Three lower bounds compared for a linear-plus-quadratic potential on the half-line

(a) A particle on the half-line x > 0, with ψ(0) = 0, has H = −d²/dx² + V with V = x²/5 − x/2 (ħ²/2m = 1). E₀ is its lowest energy. Bound E₀ by a solvable potential, by a factorization and by Temple's inequality.
(b) As in (a), with V = x²/5 − x.

Bounds are rounded outwards (lower ones down, upper ones up). Gaps, percentages and ratios of misses come from the rounded numbers as printed.

(a) Writing ψ = xf(x) makes f a radial function in 3 dimensions, with ∇²f = f″ + 2f′/x and weight x².

The harmonic potential V₀ = 9x²/100 has levels eₙ = (3/10)(4n + 3). Since
  V − V₀ + 25/44 = 11x²/100 − x/2 + 25/44 = (11/100)(x − 25/11)² ≥ 0
min–max gives E₀ ≥ 9/10 − 25/44 = 73/220.

For real W(x), integrating ‖f′ + Wf‖² by parts gives H = A†A + U, with A = d/dx + W and U = V + div W − W², where div W = W′ + 2W/x (it is enough to treat f that vanish near x = 0). As A†A ≥ 0, E₀ ≥ inf U, and a number lies under U if the difference can be written with no negative term. With W = kx + b + a/x, U = (1/5 − k²)x² − (2bk + 1/2)x − 2ak − b² + 3k + (2b − 2ab)/x + (a − a²)/x², and inf U is largest near a = 0.142, b = −0.273 and k = 0.393. For W = 2x/5 − 3/10 + 7/(40x),
  div W = 6/5 − 3/(5x) + 7/(40x²) and W² = 4x²/25 − 6x/25 + 23/100 − 21/(200x) + 49/(1600x²)
  U = x²/25 − 13x/50 + 97/100 − 99/(200x) + 231/(1600x²)
  x²(U − 157/400) = x⁴/25 − 13x³/50 + 231x²/400 − 99x/200 + 231/1600 = (x − 3/4)²[(1/25)(x − 5/2)² + 1/200] + 3/3200 ≥ 0
so E₀ ≥ 157/400 > 0.392.

Let E₁ be the next level. The harmonic potential V₀ = x²/9 has levels eₙ = (1/3)(4n + 3). Since
  V − V₀ + 45/64 = 4x²/45 − x/2 + 45/64 = (4/45)(x − 45/16)² ≥ 0
min–max gives E₁ ≥ 7/3 − 45/64 = 313/192 > 8/5. If E₁ ≥ ρ, then (H − E₀)(H − ρ) ≥ 0, so a state of mean energy η < ρ and variance σ² gives Temple's bounds η − σ²/(ρ − η) ≤ E₀ ≤ η.

For f = (1 + x)φ with φ = e^(−x), (H − 1)f = (x³/5 − 3x²/10 − 5x/2 + 2)φ. Averaging over the normalized φ², ⟨xⁿ⁺¹⟩/⟨xⁿ⟩ = (n + 3)/2, so ⟨x⟩ = 3/2, ⟨x²⟩ = 3, ⟨x³⟩ = 15/2, ⟨x⁴⟩ = 45/2, ⟨x⁵⟩ = 315/4 and ⟨x⁶⟩ = 315. Then
  ‖f‖² = ⟨x² + 2x + 1⟩ = 3 + 3 + 1 = 7
  (f, (H − 1)f) = ⟨x⁴/5 − x³/10 − 14x²/5 − x/2 + 2⟩ = 9/2 − 3/4 − 42/5 − 3/4 + 2 = −17/5
  ‖(H − 1)f‖² = ⟨x⁶/25 − 3x⁵/25 − 91x⁴/100 + 23x³/10 + 101x²/20 − 10x + 4⟩ = 63/5 − 189/20 − 819/40 + 69/4 + 303/20 − 15 + 4 = 163/40
so η = 1 + (−17/5)/7 = 18/35 and σ² = (163/40)/7 − (17/35)² = 3393/9800. Thus E₀ ≥ 18/35 − (3393/9800)/(8/5 − 18/35) = 297/1520 > 0.195.

So 0.392 ≤ E₀ ≤ 0.515, a gap of 17% of the zero-point energy (0.728). Numerically (uncertified) E₀ ≈ 0.4156. On the same scale the lower bounds 0.331, 0.392 and 0.195 miss it by 12%, 3.2% and 30%, and the upper by 14%. Here the factorization comes 0.0846/0.0236 ≈ 3.6 times closer than the solvable potential.

(b) The harmonic potential V₀ = x²/36 has levels eₙ = (1/6)(4n + 3). Since
  V − V₀ + 45/31 = 31x²/180 − x + 45/31 = (31/180)(x − 90/31)² ≥ 0
min–max gives E₀ ≥ 1/2 − 45/31 = −59/62.

With W = kx + b + a/x, U = (1/5 − k²)x² − (2bk + 1)x − 2ak − b² + 3k + (2b − 2ab)/x + (a − a²)/x², and inf U is largest near a = 0.603, b = −0.900 and k = 0.409. For W = 2x/5 − 22/25 + 3/(5x),
  div W = 6/5 − 44/(25x) + 3/(5x²) and W² = 4x²/25 − 88x/125 + 784/625 − 132/(125x) + 9/(25x²)
  U = x²/25 − 37x/125 − 34/625 − 88/(125x) + 6/(25x²)
  x²(U + 99/125) = x⁴/25 − 37x³/125 + 461x²/625 − 88x/125 + 6/25 = (1/25)(x² − 37x/10 + 7/3)² + (1/300)(x − 2)² + 2/225 ≥ 0
so E₀ ≥ −99/125 = −0.792.

The harmonic potential V₀ = x²/16 has levels eₙ = (1/4)(4n + 3). Since
  V − V₀ + 20/11 = 11x²/80 − x + 20/11 = (11/80)(x − 40/11)² ≥ 0
min–max gives E₁ ≥ 7/4 − 20/11 = −3/44 > −1/10.

For f = φ = x³ e^(−3x/2), (H + 9/4)f = (x²/5 − x + 12/x − 12/x²)φ. Averaging over the normalized φ², ⟨xⁿ⁺¹⟩/⟨xⁿ⟩ = (n + 9)/3, so ⟨1/x⁴⟩ = 27/560, ⟨1/x³⟩ = 9/112, ⟨1/x²⟩ = 9/56, ⟨1/x⟩ = 3/8, ⟨x⟩ = 3, ⟨x²⟩ = 10, ⟨x³⟩ = 110/3 and ⟨x⁴⟩ = 440/3. Then
  (f, (H + 9/4)f) = ⟨x²/5 − x + 12/x − 12/x²⟩ = 2 − 3 + 9/2 − 27/14 = 11/7
  ‖(H + 9/4)f‖² = ⟨x⁴/25 − 2x³/5 + x² + 24x/5 − 144/5 + 24/x + 144/x² − 288/x³ + 144/x⁴⟩ = 88/15 − 44/3 + 10 + 72/5 − 144/5 + 9 + 162/7 − 162/7 + 243/35 = 96/35
so η = −9/4 + 11/7 = −19/28 and σ² = 96/35 − (11/7)² = 67/245. Thus E₀ ≥ −19/28 − (67/245)/(−1/10 + 19/28) = −373/324 > −1.152.

So −0.792 ≤ E₀ ≤ −0.678, a gap of 23% of the zero-point energy (0.492). Numerically (uncertified) E₀ ≈ −0.7583. On the same scale the lower bounds −0.952, −0.792 and −1.152 miss it by 39%, 6.8% and 80%, and the upper by 16%. Here the factorization comes 0.1937/0.0337 ≈ 5.7 times closer than the solvable potential.